Ground-state bootstrap of two coupled Kerr oscillators with two-photon driving

Bosonic modes a and b have, with no cut-off on the number of quanta,
  H = a†²a² − 4a†a − (a†² + a²) + 2b†²b² − 4b†b − (b†² + b²) − (a†b† + ab) − (a†b + b†a).
Bound its lowest eigenvalue E₀ on both sides.

Bounds, including derived ones, are rounded outwards (lower ones down, upper ones up). Widths and growth factors come from the printed numbers, and keep two significant digits.

Means are taken in a ground state, averaged over (a, b) → (−a, −b) and complex conjugation, so they are real. The equations of motion are
  [a, H] = 2a†a² − 2a† − 4a − b† − b
  [b, H] = 4b†b² − a† − a − 2b† − 4b
Stationarity, ⟨[O, H]⟩ = 0, gives
  O = a²: 4⟨a†a³⟩ − 6⟨a²⟩ − 4⟨a†a⟩ − 2⟨ab⟩ − 2⟨b†a⟩ − 2 = 0
  O = a†b: −2⟨a†b†a²⟩ + 4⟨b†²ab⟩ − ⟨a²⟩ − ⟨a†a⟩ + ⟨b²⟩ + ⟨b†b⟩ = 0
  O = ab: 2⟨a†a²b⟩ + 4⟨b†ab²⟩ − ⟨a²⟩ − ⟨a†a⟩ − 8⟨ab⟩ − 4⟨b†a⟩ − ⟨b²⟩ − ⟨b†b⟩ − 1 = 0
  O = b²: 8⟨b†b³⟩ − 2⟨ab⟩ − 2⟨b†a⟩ − 4⟨b²⟩ − 4⟨b†b⟩ − 2 = 0
No operator lowers the ground energy, so ⟨O†[H, O]⟩ ≥ 0:
  O = a: −2⟨a†²a²⟩ + 2⟨a²⟩ + 4⟨a†a⟩ + ⟨ab⟩ + ⟨b†a⟩ ≥ 0
  O = a†: 2⟨a†²a²⟩ − 2⟨a²⟩ − ⟨ab⟩ − ⟨b†a⟩ − 4 ≥ 0
  O = b: −4⟨b†²b²⟩ + ⟨ab⟩ + ⟨b†a⟩ + 2⟨b²⟩ + 4⟨b†b⟩ ≥ 0
  O = b†: 4⟨b†²b²⟩ − ⟨ab⟩ − ⟨b†a⟩ − 2⟨b²⟩ + 4⟨b†b⟩ − 4 ≥ 0
  O = a†a: 4⟨a²⟩ + ⟨ab⟩ + ⟨b†a⟩ ≥ 0
  O = a†b: 2⟨a†²b†a²b⟩ − 4⟨a†b†²ab²⟩ + ⟨a†a²b⟩ + ⟨a†b†a²⟩ − 2⟨b†a²b⟩ + 2⟨a†ab²⟩ + 4⟨a†b†ab⟩ − ⟨b†ab²⟩ − ⟨b†²ab⟩ − 4⟨b†²b²⟩ + 2⟨ab⟩ + ⟨b†a⟩ + 2⟨b²⟩ ≥ 0

By themselves, squares O†O with O above degree 2 add nothing, since their leading terms can't cancel. They count in the rows that impose both ⟨O†O⟩ ≥ 0 and ⟨O†[H, O]⟩ ≥ 0. The table has the least and greatest ⟨H⟩ that the constraints allow, for all O up to a degree, from exactly checked semidefinite duals. The width between them is relative to 1.88, the best upper bound's gain over the best coherent state, whose energy is about −23.451.

constraints | free moments | lower | upper | width | seconds
squares only | 25 | −25.56 | none | — | 0.03
both, degree 2 | 35 | −25.55 | −4.62 | 11 | 0.09
both, degree 3 | 76 | −25.365 | −19.28 | 3.2 | 0.5
both, degree 4 | 138 | −25.33370 | −25.285 | 0.026 | 5
both, degree 5 | 225 | −25.33355991 | −25.33345 | 5.8×10⁻⁵ | 57

A trial state with 30 oscillator states a mode gives E₀ ≤ −25.33355990. With constraints left out at degree 4, each bound's distance from the opposite end of the best interval, [−25.33355991, −25.33355990], grows by the factor in brackets:

restriction | lower | upper
O above degree 2 only annihilates | −25.48 (×1000) | −8.05 (×360)
O above degree 2 has at most one creation operator | −25.362 (×200) | −22.80 (×52)
no O above degree 2 mixes modes | −25.3415 (×57) | −18.74 (×140)
⟨O†[H, O]⟩ ≥ 0 only to degree 3, stationarity kept | −25.33371 (×1.1) | −25.20 (×2.8)
⟨O†O⟩ only to degree 3 | −25.345 (×82) | −24.97 (×7.5)

With ⟨H⟩ at most the trial state's energy, the constraints bound other means, beside uncertified values.

mean of | certified at degree 4 | an optimum with squares only
a†a | [3.98652, 3.98736] | 4.00
b†b | [2.38533, 2.38578] | 2.40
a†²a² | [14.0712, 14.0762] | 13.94
a†² + a² | [7.1723, 7.1736] | 7.14
a†b + b†a | [5.9048, 5.9059] | 5.91
a†b† + ab | [5.9982, 5.9993] | 5.97
a†b†ab | [9.5937, 9.5967] | 9.59

The best coherent state, rounded to a = 1.9 and b = 1.5, gives E₀ ≤ −23.402. The ratio ⟨a†²a²⟩/⟨a†a⟩² is in [0.8850, 0.8858], so the number distribution is narrower than Poisson's. The covariance of a†a and b†b is positive, in [0.0807, 0.0876].